A sum of squares for a compass model on an infinite two-leg ladder

Each site has a spin ½ with Pauli matrices X, Y, Z, and a string is a product of these. H is the sum of h over all shifts of the site numbers by multiples of 2. Enclose the ground-state energy per cell, e₀, for
  h = 3Z₁Z₂ + 4X₁X₃ + 4X₂X₄

Bounds are rounded outwards (lower ones down, upper ones up). Unless stated otherwise, percentages come from the rounded numbers as printed.

Giving each term its own lowest eigenvalue, e₀ ≥ −11. The aim is to write the energy as a constant plus squares A†A, whose means cannot be negative. H is unchanged by shifts. Average the ground state over them, and write ≃ between operators that then have equal means. In A†A, two strings with real coefficients leave a cross term only if they commute, and a relative factor i reverses that. Take
  A₁ = 2X₂X₄ − 7Z₃Z₄ − iY₁Z₂X₃ − 7iY₃Z₄X₅ + iX₃Y₅Z₆
    A₁†A₁ = 104 − 4Y₁Y₂X₃X₄ − 28X₂Y₃Y₄X₅ − 14Y₁Z₂Y₃Z₄ + 98X₃X₅ + 14Y₃Z₄Y₅Z₆ − 2Y₁Z₂Y₅Z₆ − 14Z₃Z₄Z₅Z₆ ≃ 104 − 4Y₁Y₂X₃X₄ − 28X₂Y₃Y₄X₅ + 98X₁X₃ − 2Y₁Z₂Y₅Z₆ − 14Z₁Z₂Z₃Z₄
  A₂ = 2 − iZ₁Y₂X₄ − 2X₂X₆
    A₂†A₂ = 9 − 8X₂X₆ − 4Z₁Z₂X₄X₆
  A₃ = 9 + 2Z₁Z₂ + 7X₂X₄ + 4Z₃Z₄ + X₄X₆ + 2iY₃Z₄X₅
    A₃†A₃ = 155 + 36Z₁Z₂ + 126X₂X₄ + 72Z₃Z₄ + 18X₄X₆ + 16Z₁Z₂Z₃Z₄ + 4Z₁Z₂X₄X₆ + 14X₂X₆ + 28X₂Y₃Y₄X₅ + 16X₃X₅ + 4Y₃Y₄X₅X₆ ≃ 155 + 108Z₁Z₂ + 144X₂X₄ + 16Z₁Z₂Z₃Z₄ + 4Z₁Z₂X₄X₆ + 14X₂X₆ + 28X₂Y₃Y₄X₅ + 16X₁X₃ + 4Y₁Y₂X₃X₄
Let W = A₁†A₁ + A₂†A₂ + A₃†A₃, and compare it with the energy term by term:
operator | coefficient in W | in 36h
Z₁Z₂ | 108 | 108
X₁X₃ | 98 + 16 = 114 | 144
X₂X₄ | 144 | 144
Y₁Y₂X₃X₄ | −4 + 4 = 0 | 0
X₂Y₃Y₄X₅ | −28 + 28 = 0 | 0
Y₁Z₂Y₅Z₆ | −2 | 0
Z₁Z₂Z₃Z₄ | −14 + 16 = 2 | 0
X₂X₆ | −8 + 14 = 6 | 0
Z₁Z₂X₄X₆ | −4 + 4 = 0 | 0
1 | 104 + 9 + 155 = 268 | 0
So 36h ≃ W − 268 + 30X₁X₃ + 2Y₁Z₂Y₅Z₆ − 2Z₁Z₂Z₃Z₄ − 6X₂X₆. As ⟨W⟩ ≥ 0 and no string's mean exceeds 1 in size, e₀ ≥ (−268 − 30 − 2 − 2 − 6)/36 = −77/9 ≥ −8.5556.

For an upper bound, start from the uniform mixture with X₁X₃ = X₂X₄ = X₃X₅ = X₄X₆ = −1, repeated every four sites. With c = cos θ and s = sin θ, U = exp(iθG/2) has U†PU = cP + i·sPG if P anticommutes with G. Apply U, with all its repeats, in turn for
  G = Y₁Z₂X₃, c₁ = 40/41, s₁ = 9/41
  G = Y₃Z₄X₅, c₂ = 40/41, s₂ = 9/41
Only products of the fixed strings have nonzero means in the starting state, so ⟨Z₁Z₂⟩ = −s₁c₂ = −360/1681, ⟨X₁X₃⟩ = ⟨X₂X₄⟩ = ⟨X₃X₅⟩ = ⟨X₄X₆⟩ = −c₁c₂ = −1600/1681, ⟨Z₃Z₄⟩ = −c₁s₂ = −360/1681. The terms of h and of its shift by 2 give e₀ ≤ [3·(−360/1681) + 4·(−1600/1681) + 4·(−1600/1681) + 3·(−360/1681) + 4·(−1600/1681) + 4·(−1600/1681)]/2 ≤ −8.2569.

Hence −8.5556 ≤ e₀ ≤ −8.2569, a gap of 3.6% of the trial energy's depth below the spectrum's mean (at 0). A ring of 12 sites gives −8.285 (uncertified). Of the unrounded lower bound's slack in that ring, in shares rounded to add up, the squares in turn hold 31%, 6%, 10%, and the leftover terms 53%.